A one-dimensional cluster A₂BC with contact forces

The real line holds two bosons A of mass 3, one particle B of mass 1 and one particle C of mass 1. H = Σpᵢ²/2mᵢ + Σgᵢⱼδ(xᵢ − xⱼ) over six pairs (ħ = 1), where g(AA) = 1, g(AB) = 0, g(AC) = −1 and g(BC) = −2. Is A₂BC stable, and where is the bottom E of its spectrum?

Decimal bounds, including those on the margin of stability, are rounded outwards (lower ones down, upper ones up). Percentages come from the printed bounds.

A pair of reduced mass μ has the cusp exp(−κ|x|), with κ = −μg: κ(AA) = −1 × 3/2 = −3/2, κ(AB) = 0 × 3/4 = 0, κ(AC) = 1 × 3/4 = 3/4 and κ(BC) = 2 × 1/2 = 1. So AC is bound at −½ × 3/4 × 1 = −3/8 and BC is bound at −½ × 1 × 2 = −1.

Hall–Post: the internal kinetic energy is the sum of the pairs' relative ones with weights (mᵢ + mⱼ)/8, and each weight divides that pair's energy. Dropping the AA repulsion leaves E ≥ −2 × (3/8)/(1/2) − 1/(1/4) = −11/2 = −5.5000.

Barta: E is at least the least Hψ/ψ of any positive ψ. The product ψ of the six cusps cancels every δ, and decays in each gap at the rate a = Σκ of the pairs spanning it. With vᵢ = −∂ᵢ ln ψ/mᵢ, the six orderings up to reflection have
ordering | a | v | Hψ/ψ = −Σ½mv²
AABC | −3/4, 3/2, 5/2 | 1/4, −3/4, −1, 5/2 | −3/32 − 27/32 − 1/2 − 25/8 = −73/16
AACB | −3/4, 3/2, 1 | 1/4, −3/4, 1/2, 1 | −3/32 − 27/32 − 1/8 − 1/2 = −25/16
ABAC | −3/4, 1/4, 5/2 | 1/4, −1, −3/4, 5/2 | −3/32 − 1/2 − 27/32 − 25/8 = −73/16
ABCA | −3/4, 1/4, −3/4 | 1/4, −1, 1, −1/4 | −3/32 − 1/2 − 1/2 − 3/32 = −19/16
ACAB | −3/4, 1/4, 1 | 1/4, −1, −1/4, 1 | −3/32 − 1/2 − 3/32 − 1/2 = −19/16
BAAC | 1, 1/4, 5/2 | −1, 1/4, −3/4, 5/2 | −1/2 − 3/32 − 27/32 − 25/8 = −73/16
The least value, in AABC, ABAC and BAAC, proves E ≥ −73/16 = −4.5625. The rate between A and ABC is −3/4, so ψ is not normalizable and is no trial state.

The v need not be a gradient. Squaring ∂ᵢ + mᵢvᵢ proves E ≥ −max Σ½mv² whenever the separation speeds of two neighbours, before and after their exchange, add up to at least −2g: −2 for AA, 0 for AB, 2 for AC and 4 for BC. The optimum rounds to this, with v reversed and negated in mirror images.
ordering | v | Σ½mv²
AABC | 0, −0.32, −0.79, 1.73 | 1.9621
AACB | 0, −0.61, 0.19, 1.67 | 1.97065
ABAC | −0.13, −0.7, −0.23, 1.8 | 1.9697
ABCA | −0.41, −1.34, 0.66, 0.63 | 1.9631
ACAB | −0.58, −0.8, 0.4, 1.33 | 1.94905
BAAC | −0.43, 0.14, −0.56, 1.66 | 1.97005
In AACB, for instance, AA has 2 × (−0.61) = −1.22, AC has 0.8 + 1.2 = 2 with ACAB and CB has 1.48 + 2.52 = 4 with AABC. Hence E ≥ −1.97065.

For an upper bound, let the rate in a gap depend freely on the two groups that it separates: a = 0.6 for A–ABC, 1.3 for B–A₂C, 2 for C–A₂B, 1.6 for A₂–BC and 1.5 for AB–AC.
ordering | probability, rounded to sum to 1 | v | Σ½mv² | contacts Σga
AABC | 0.1076 | −0.2, −1/3, −0.4, 2 | 2.307 | 0.6 − 4 = −3.4
AACB | 0.1655 | −0.2, −1/3, 0.3, 1.3 | 1.117 | 0.6 − 1.6 − 2.6 = −3.6
ABAC | 0.1148 | −0.2, −0.9, −1/6, 2 | 2.507 | −2
ABCA | 0.3825 | −0.2, −0.9, 0.9, 0.2 | 0.9300 | −3 − 0.6 = −3.6
ACAB | 0.1766 | −0.2, −0.9, 1/15, 1.3 | 1.317 | −0.6 − 1.5 = −2.1
BAAC | 0.0530 | −1.3, −1/15, −1/6, 2 | 2.893 | 1.5 − 2 = −0.5
The unrounded entries give E ≤ −1.5035, and sums of 3, 8 and 24 such functions, with identical particles told apart and then symmetrized, give −1.5421, −1.6083 and −1.6238 (1.5 s).

Against E ≤ −1.6238, relative gaps are 239% for Hall–Post, 181% for Barta and 21% for the unrounded v, whose bound is −1.9645 (50 ms). Dropping the AA repulsion lowers that to −2.119. Uncertified, the optimum's multipliers (and the trial state) give probability 0.156 (0.297) to ABCA, 0.197 (0.184) to AACB and 0.143 (0.177) to ACAB, the trial state's three likeliest orderings, while ⟨δ⟩ is under 0.01 (0.16) for AA, 0.43 (0.47) for AB, 0.91 (0.67) for AC and 1.06 (1.04) for BC.

The same bound on the fragments gives thresholds of at least −1.5076 for A + ABC, −1 for A₂ + BC, at least −0.8188 for B + A₂C, −3/8 for AB + AC and 0 for C + A₂B. So A₂BC is stable, by at least 0.1162, or about 7.2% of |E|.